Frustrating spins 1/2 on a triangular prism

All 6 sites have spin s = 1/2. H = Σ J Sᵢ·Sⱼ over 9 bonds:
J = 2 on 2–5, 3–6
J = 1 on 1–3, 2–3, 4–5, 5–6
J = x on 1–2, 1–4, 4–6
As x rises from 0, bound the first point x* at which the ground state's total spin changes.

Bounds are rounded outwards (lower ones down, upper ones up), and the intercepts and slopes of the states' lines are rounded up. Percentages come from the printed bounds.

Write H = A + xB. For x ≤ 0, Lieb–Mattis applies to the sublattices {1,2,4,6} and {3,5}, of spins 4×1/2 = 2 and 2×1/2 = 1, so S = 1. Let E be the lowest energy with S = 1, and F that of the other 3 sectors. Certified diagonalization (<0.1 s) gives, at x = 0:
S | multiplets | energy ≥ | slope ⟨B⟩ ≤
0 | 5 | −3.343 | −0.937
1 | 9 | −3.491 | 0.521
2 | 5 | −1.323 | 0.628
3 | 1 | 1.999 | 0.751

Split B into solvable pieces, with S(…) summing spins:
  0.5 S₁·S(2,4) ≥ −0.5×(1/2)×(1 + 1) = −0.5; likewise S₄·S(1,6)
  0.5 S₁·S₂ ≥ −0.5×(1/2)×(1/2 + 1) = −0.375; likewise S₄·S₆
Pairs in several pieces get their full J: 2×0.5 = 1 on 1–2, 1–4 (and pairs equivalent by symmetry). So B ≥ −2×0.5 − 2×0.375 = −1.75. By Weyl, F ≥ −3.343 − 1.75x while E's state at x = 0 gives E ≤ −3.49 + 0.521x, so x* ≥ 0.147/2.271 ≥ 0.0647.

E and F are concave, so they lie above their chords and below their states' lines ⟨A⟩ + x⟨B⟩. The spin holds while one of E's lines is under F's chords, and has changed once one of F's lines is under E's chords. A coarse scan first finds the spin changed at x = 0.5, so start there.
x = 0.5: E ≥ −3.269 with line −3.439 + 0.344x, and F ≥ −3.828 (S = 0) with line −3.329 − 0.996x.
  −3.49 + 0.521x minus F's chord is −0.147 at 0 and 0.5985 at 0.5, so x* ≥ 0.5×0.147/0.7455 ≥ 0.0985.
  S = 0's line from x = 0, −3.342 − 0.937x, minus E's chord is 0.149 at 0 and −0.5415 at 0.5, so x* ≤ 0.5×0.149/0.6905 ≤ 0.1079.
x = 0.105: E ≥ −3.4373 with line −3.4891 + 0.4942x, and F ≥ −3.4422 (S = 0) with line −3.3421 − 0.9525x.
  −3.4891 + 0.4942x minus F's chord is −0.1461 at 0 and 0.004991 at 0.105, so x* ≥ 0.105×0.1461/0.151091 ≥ 0.1015.
  −3.3421 − 0.9525x minus E's chord is 0.1489 at 0 and −0.0048125 at 0.105, so x* ≤ 0.105×0.1489/0.1537125 ≤ 0.1018.

So 0.1015 ≤ x* ≤ 0.1018. The width is 0.30% of the lower end, and Weyl's bound reached 64% of that end. To first order in x, S = 0 would cross at (−3.343 + 3.491)/(0.521 + 0.937) ≈ 0.102. Classical spins start to cant near 0.221. Further diagonalization finds a ground state with S = 0 at x = 0.102, 0.5, 1, 1.5, 2, 3, 5 and 10.